Frustration among twelve commuting Pauli strings on six qubits

Each site has a spin ½ with Pauli matrices X, Y, Z, and a string is a product of these. Using the relations among its commuting terms, find the lowest eigenvalue E₀ of
  (a) H = −2Z₁X₄ − 2Z₂Z₅ + 5X₃Z₆ + 2Z₁Y₂X₃Y₅ − 4Y₁Y₂Z₄X₅ − 2Y₁Z₂Y₄Z₆ − 3Z₁Y₂Y₅Z₆ − 2X₁Z₃Y₄Y₆ − 3Y₂X₃X₄Y₅ + 4X₂Z₃Y₅Y₆ − 5Y₂Y₃X₅X₆ + 5Y₃X₄Z₅Y₆
  (b) H = 3X₁X₄ + 3Z₂X₅ − 3X₃Z₆ + 2X₁Z₂X₄X₅ − Y₁Y₂Z₄Z₅ + Z₁Z₂Z₄Z₆ − 2X₁Z₃X₅X₆ + 2Y₂X₃X₄Y₅ + 3Z₂Y₃X₄Y₆ + 2Y₂Z₃Z₅Y₆ + 2Y₂X₄Y₅Z₆ − 2Y₃X₄X₅Y₆
  (c) H = 2Z₁Z₄ + 3X₂X₅ + 4Z₃Y₆ + 5Y₁X₂Z₃Y₄ − 2Z₁X₂X₃Z₆ − 4Z₁X₂Z₄X₅ − 3Z₁Z₂Z₅Y₆ − 2X₂X₃Z₄Z₆ − 4X₂Y₃Z₄X₆ − 2Y₂Y₃Z₅Z₆ − 5Y₂X₃Z₅X₆ + 2X₃Z₄X₅Z₆
  (d) H = −X₁Z₄ − Z₂Z₅ + X₃Z₆ − X₁Z₂Y₃Y₆ − Y₁Z₂Y₄Z₆ − X₁Y₂Y₅Z₆ + Z₁X₄Z₅Z₆ − X₂X₃Z₄X₅ + Y₂Z₃X₅Y₆ + X₂Y₃Y₅X₆ + Z₃Z₄Z₅X₆ − Y₃Z₄Z₅Y₆

(a) Give each string the sign that H favours: g₁ = Z₁X₄, g₂ = Z₂Z₅, g₃ = −X₃Z₆, g₄ = −Z₁Y₂X₃Y₅, g₅ = Y₁Y₂Z₄X₅, g₆ = Y₁Z₂Y₄Z₆, g₇ = Z₁Y₂Y₅Z₆, g₈ = X₁Z₃Y₄Y₆, g₉ = Y₂X₃X₄Y₅, g₁₀ = −X₂Z₃Y₅Y₆, g₁₁ = Y₂Y₃X₅X₆, g₁₂ = −Y₃X₄Z₅Y₆. With the projectors uₖ = (1 − gₖ)/2,
  H = −39 + 4u₁ + 4u₂ + 10u₃ + 4u₄ + 8u₅ + 4u₆ + 6u₇ + 4u₈ + 6u₉ + 8u₁₀ + 10u₁₁ + 10u₁₂.

Where a product is −1, at least one factor is −1. Among the frustrated products are
  g₁g₄g₉ = (−Y₂X₃X₄Y₅)(Y₂X₃X₄Y₅) = −1, so u₁ + u₄ + u₉ ≥ 1
  g₂g₃g₁₀g₁₁ = (−Z₂X₃Z₅Z₆)(−X₂Z₃Y₅Y₆)(Y₂Y₃X₅X₆) = (−Y₂Y₃X₅X₆)(Y₂Y₃X₅X₆) = −1, so u₂ + u₃ + u₁₀ + u₁₁ ≥ 1
  g₆g₇g₈g₁₀ = (X₁X₂Y₄Y₅)(X₁Z₃Y₄Y₆)(−X₂Z₃Y₅Y₆) = (X₂Z₃Y₅Y₆)(−X₂Z₃Y₅Y₆) = −1, so u₆ + u₇ + u₈ + u₁₀ ≥ 1
With weights 4, 4 and 4 they add up to 4u₁ + 4u₂ + 4u₃ + 4u₄ + 4u₆ + 4u₇ + 4u₈ + 4u₉ + 8u₁₀ + 4u₁₁ ≥ 12. No coefficient exceeds H's, so E₀ ≥ −39 + 12 = −27.

The strings g₁, g₂, g₃, g₄, g₅ and g₈ are independent, so some state has g₁ = −1, g₂ = g₃ = g₄ = g₅ = g₈ = 1. In it
  g₆ = −g₁g₂g₃g₄g₅ = 1
  g₇ = g₃g₄ = 1
  g₉ = −g₁g₄ = 1
  g₁₀ = g₁g₂g₅g₈ = −1
  g₁₁ = −g₁g₃g₅g₈ = 1
  g₁₂ = g₄g₅g₈ = 1
It pays for g₁ and g₁₀, and has energy −39 + 4 + 8 = −27. The bounds meet, so E₀ = −27.

(b) Let g₁ = −X₁X₄, g₂ = −Z₂X₅, g₃ = X₃Z₆, g₄ = −X₁Z₂X₄X₅, g₅ = Y₁Y₂Z₄Z₅, g₆ = −Z₁Z₂Z₄Z₆, g₇ = X₁Z₃X₅X₆, g₈ = −Y₂X₃X₄Y₅, g₉ = −Z₂Y₃X₄Y₆, g₁₀ = −Y₂Z₃Z₅Y₆, g₁₁ = −Y₂X₄Y₅Z₆, g₁₂ = Y₃X₄X₅Y₆. Then
  H = −26 + 6u₁ + 6u₂ + 6u₃ + 4u₄ + 2u₅ + 2u₆ + 4u₇ + 4u₈ + 6u₉ + 4u₁₀ + 4u₁₁ + 4u₁₂.

Among the frustrated products are
  g₁g₂g₄ = (X₁Z₂X₄X₅)(−X₁Z₂X₄X₅) = −1, so u₁ + u₂ + u₄ ≥ 1
  g₁g₇g₁₀g₁₁ = (−Z₃X₄X₅X₆)(−Y₂Z₃Z₅Y₆)(−Y₂X₄Y₅Z₆) = (Y₂X₄Y₅Z₆)(−Y₂X₄Y₅Z₆) = −1, so u₁ + u₇ + u₁₀ + u₁₁ ≥ 1
With weights 4 and 2 they add up to 6u₁ + 4u₂ + 4u₄ + 2u₇ + 2u₁₀ + 2u₁₁ ≥ 6, so E₀ ≥ −26 + 6 = −20.

The strings g₁, g₂, g₃, g₅, g₆ and g₇ are independent, so some state has g₁ = −1, g₂ = g₃ = g₅ = g₆ = g₇ = 1. In it
  g₄ = −g₁g₂ = 1
  g₈ = −g₁g₂g₃g₅g₆ = 1
  g₉ = −g₁g₂g₃g₇ = 1
  g₁₀ = g₂g₅g₆g₇ = 1
  g₁₁ = −g₁g₂g₅g₆ = 1
  g₁₂ = −g₁g₃g₇ = 1
It pays for g₁, and has energy −26 + 6 = −20. The bounds meet, so E₀ = −20.

(c) Let g₁ = −Z₁Z₄, g₂ = −X₂X₅, g₃ = −Z₃Y₆, g₄ = −Y₁X₂Z₃Y₄, g₅ = Z₁X₂X₃Z₆, g₆ = Z₁X₂Z₄X₅, g₇ = Z₁Z₂Z₅Y₆, g₈ = X₂X₃Z₄Z₆, g₉ = X₂Y₃Z₄X₆, g₁₀ = Y₂Y₃Z₅Z₆, g₁₁ = Y₂X₃Z₅X₆, g₁₂ = −X₃Z₄X₅Z₆. Then
  H = −38 + 4u₁ + 6u₂ + 8u₃ + 10u₄ + 4u₅ + 8u₆ + 6u₇ + 4u₈ + 8u₉ + 4u₁₀ + 10u₁₁ + 4u₁₂.

Among the frustrated products are
  g₁g₅g₈ = (−X₂X₃Z₄Z₆)(X₂X₃Z₄Z₆) = −1, so u₁ + u₅ + u₈ ≥ 1
  g₃g₁₀g₁₁ = (−Y₂X₃Z₅X₆)(Y₂X₃Z₅X₆) = −1, so u₃ + u₁₀ + u₁₁ ≥ 1
With weights 4 and 4 they add up to 4u₁ + 4u₃ + 4u₅ + 4u₈ + 4u₁₀ + 4u₁₁ ≥ 8, so E₀ ≥ −38 + 8 = −30.

The strings g₁, g₂, g₃, g₄, g₅ and g₇ are independent, so some state has g₁ = g₂ = g₃ = g₄ = g₇ = 1, g₅ = −1. In it
  g₆ = g₁g₂ = 1
  g₈ = −g₁g₅ = 1
  g₉ = −g₁g₃g₅ = 1
  g₁₀ = g₃g₅g₇ = −1
  g₁₁ = −g₅g₇ = 1
  g₁₂ = −g₁g₂g₅ = 1
It pays for g₅ and g₁₀, and has energy −38 + 4 + 4 = −30. The bounds meet, so E₀ = −30.

(d) Let g₁ = X₁Z₄, g₂ = Z₂Z₅, g₃ = −X₃Z₆, g₄ = X₁Z₂Y₃Y₆, g₅ = Y₁Z₂Y₄Z₆, g₆ = X₁Y₂Y₅Z₆, g₇ = −Z₁X₄Z₅Z₆, g₈ = X₂X₃Z₄X₅, g₉ = −Y₂Z₃X₅Y₆, g₁₀ = −X₂Y₃Y₅X₆, g₁₁ = −Z₃Z₄Z₅X₆, g₁₂ = Y₃Z₄Z₅Y₆. Then
  H = −12 + 2u₁ + 2u₂ + 2u₃ + 2u₄ + 2u₅ + 2u₆ + 2u₇ + 2u₈ + 2u₉ + 2u₁₀ + 2u₁₁ + 2u₁₂.

Among the frustrated products are
  g₄g₆g₁₀ = (X₂Y₃Y₅X₆)(−X₂Y₃Y₅X₆) = −1, so u₄ + u₆ + u₁₀ ≥ 1
  g₈g₁₀g₁₁ = (Z₃Z₄Z₅X₆)(−Z₃Z₄Z₅X₆) = −1, so u₈ + u₁₀ + u₁₁ ≥ 1
  g₁g₂g₅g₇ = (X₁Z₂Z₄Z₅)(Y₁Z₂Y₄Z₆)(−Z₁X₄Z₅Z₆) = (Z₁X₄Z₅Z₆)(−Z₁X₄Z₅Z₆) = −1, so u₁ + u₂ + u₅ + u₇ ≥ 1
  g₁g₆g₉g₁₁ = (Y₂Z₄Y₅Z₆)(−Y₂Z₃X₅Y₆)(−Z₃Z₄Z₅X₆) = (Z₃Z₄Z₅X₆)(−Z₃Z₄Z₅X₆) = −1, so u₁ + u₆ + u₉ + u₁₁ ≥ 1
  g₂g₈g₉g₁₂ = (−Y₂X₃Z₄Y₅)(−Y₂Z₃X₅Y₆)(Y₃Z₄Z₅Y₆) = (−Y₃Z₄Z₅Y₆)(Y₃Z₄Z₅Y₆) = −1, so u₂ + u₈ + u₉ + u₁₂ ≥ 1
  g₄g₅g₇g₁₂ = (−Z₁Y₃Y₄X₆)(−Z₁X₄Z₅Z₆)(Y₃Z₄Z₅Y₆) = (−Y₃Z₄Z₅Y₆)(Y₃Z₄Z₅Y₆) = −1, so u₄ + u₅ + u₇ + u₁₂ ≥ 1
With weights 1, 1, 1, 1, 1 and 1 they add up to 2u₁ + 2u₂ + 2u₄ + 2u₅ + 2u₆ + 2u₇ + 2u₈ + 2u₉ + 2u₁₀ + 2u₁₁ + 2u₁₂ ≥ 6, so E₀ ≥ −12 + 6 = −6.

The strings g₁, g₂, g₃, g₄, g₅ and g₆ are independent, so some state has g₁ = g₂ = g₃ = g₄ = g₅ = g₆ = 1. In it
  g₇ = −g₁g₂g₅ = −1
  g₈ = g₁g₂g₃g₆ = 1
  g₉ = −g₂g₃g₄g₆ = −1
  g₁₀ = −g₄g₆ = −1
  g₁₁ = g₁g₂g₃g₄ = 1
  g₁₂ = g₁g₂g₄ = 1
It pays for g₇, g₉ and g₁₀, and has energy −12 + 2 + 2 + 2 = −6. The bounds meet, so E₀ = −6.